A stack of six layers of electrons

Fermions with the Coulomb interaction fill parallel planes, each with density 1/(πr_s²) and a neutralizing background in that plane, with no tunnelling. In Hartree units, we bound the ground-state energy per particle, ε, for d = 10, 20 and 50.

Layer | Height z | Charge | r_s | Flavours | Principal masses
1 | 0 | −1 | 20 | 2 | 1, 2
2 | d | −1 | 20 | 2 | 1, 2
3 | 2d | −1 | 30 | 2 | 2, 4
4 | 3d | −1 | 20 | 1 | 5
5 | 4d | −1 | 15 | 6 | 0.5, 4.5
6 | 5d | −1 | 30 | 1 | 1

Bounds on ε are rounded outwards (lower ones down, upper ones up). Gaps and the trial's gain come from the printed numbers.

A layer with ν flavours has kinetic energy at least t = 1/(ν m r_s²), and its Fermi sea has the exchange energy −8/(3π√ν r_s), with m the masses' geometric mean and exchange reduced by the ellipse. From above, each layer is independently a sea, a polarized sea or a crystal (a polarized determinant of Gaussians on a triangular lattice). Let x be its share of the particles.

Layer | Share x | t | Exchange | Best state | Kinetic | Potential
1 | 9/51 | 0.000884 | −0.0298 | crystal | 0.00444 | −0.05065
2 | 9/51 | 0.000884 | −0.0298 | crystal | 0.00444 | −0.05065
3 | 4/51 | 0.000196 | −0.0199 | crystal | 0.00188 | −0.03532
4 | 9/51 | 0.000500 | −0.0424 | crystal | 0.00225 | −0.05298
5 | 16/51 | 0.000494 | −0.0215 | crystal | 0.00855 | −0.06495
6 | 4/51 | 0.001111 | −0.0283 | crystal | 0.00308 | −0.03426
So Σxt = 0.000658 and ε ≤ −0.0480.

From below (Onsager, Lieb–Narnhofer), smear each charge of layer i, and its background, over a ball of radius Rᵢ, and let zᵢⱼ be the layers' distances. By Newton's theorem that can only lower repulsion. The smeared energy is positive, once the self-energies 3x/(5R) are added. A sheet's potential is −2πn|z|, so unsmearing the backgrounds costs xᵢ⟨|zᵢⱼ + h − h′| − zᵢⱼ⟩/r_s,j² for each ordered pair of layers, h and h′ being heights in their balls. Within a layer that's 18xR/(35r_s²). For hollow shells 3/5 and 18/35 become 1/2 and 2/3.

d = 10 | 1 | 2 | 3 | 4 | 5 | 6
R | 16.6 | 15.5 | 15.6 | 14.2 | 13.5 | 16.6
R/r_s | 0.83 | 0.78 | 0.52 | 0.71 | 0.90 | 0.55
self-energy | 0.006378 | 0.006831 | 0.003017 | 0.007457 | 0.013943 | 0.002835
own background | 0.003766 | 0.003517 | 0.000699 | 0.003222 | 0.009681 | 0.000744
The overlap 4–5 (14.2 + 13.5 > 10) costs 0.001704, 1–2 (16.6 + 15.5 > 10) costs 0.001543, 5–6 (13.5 + 16.6 > 10) costs 0.001013, 2–3 (15.5 + 15.6 > 10) costs 0.000622 and 3–4 (15.6 + 14.2 > 10) costs 0.000546. The remaining overlaps 1–3, 1–4, 2–4, 3–5, 3–6 and 4–6 together cost 0.000151. So ε ≥ 0.000658 − 0.040461 − 0.021629 − 0.005579, which certifies −0.0671.

d = 20 | 1 | 2 | 3 | 4 | 5 | 6
R | 19.4 | 18.5 | 21.4 | 18.3 | 15.2 | 22.5
R/r_s | 0.97 | 0.93 | 0.71 | 0.92 | 1.0 | 0.75
self-energy | 0.005458 | 0.005723 | 0.002199 | 0.005786 | 0.012384 | 0.002092
own background | 0.004402 | 0.004197 | 0.000959 | 0.004152 | 0.010900 | 0.001008
The overlap 1–2 (19.4 + 18.5 > 20) costs 0.000333, 5–6 (15.2 + 22.5 > 20) costs 0.000271, 4–5 (18.3 + 15.2 > 20) costs 0.000254, 2–3 (18.5 + 21.4 > 20) costs 0.000202 and 3–4 (21.4 + 18.3 > 20) costs 0.000197. The remaining overlaps 1–3 and 4–6 together cost less than 0.000001. So ε ≥ 0.000658 − 0.033642 − 0.025618 − 0.001258, which certifies −0.0599.

d = 50 | 1 | 2 | 3 | 4 | 5 | 6
R | 21.6 | 21.6 | 32.4 | 21.6 | 16.2 | 32.4
R/r_s | 1.1 | 1.1 | 1.1 | 1.1 | 1.1 | 1.1
self-energy | 0.004902 | 0.004902 | 0.001452 | 0.004902 | 0.011619 | 0.001452
own background | 0.004901 | 0.004901 | 0.001452 | 0.004901 | 0.011617 | 0.001452
The overlaps 2–3 and 3–4 together cost less than 0.000001. So ε ≥ 0.000658 − 0.029229 − 0.029224 − 0.000001, which certifies −0.0578.

ε ≥ | d = 10 | d = 20 | d = 50
equal shells | −0.0705 (R = 11.7) | −0.0629 (R = 14.2) | −0.0615 (R = 16.1)
unequal shells | −0.0701 | −0.0623 | −0.0601
unequal balls | −0.0671 | −0.0599 | −0.0578
best gap/0.0487, the trial's gain over Σxt | 39% | 24% | 20%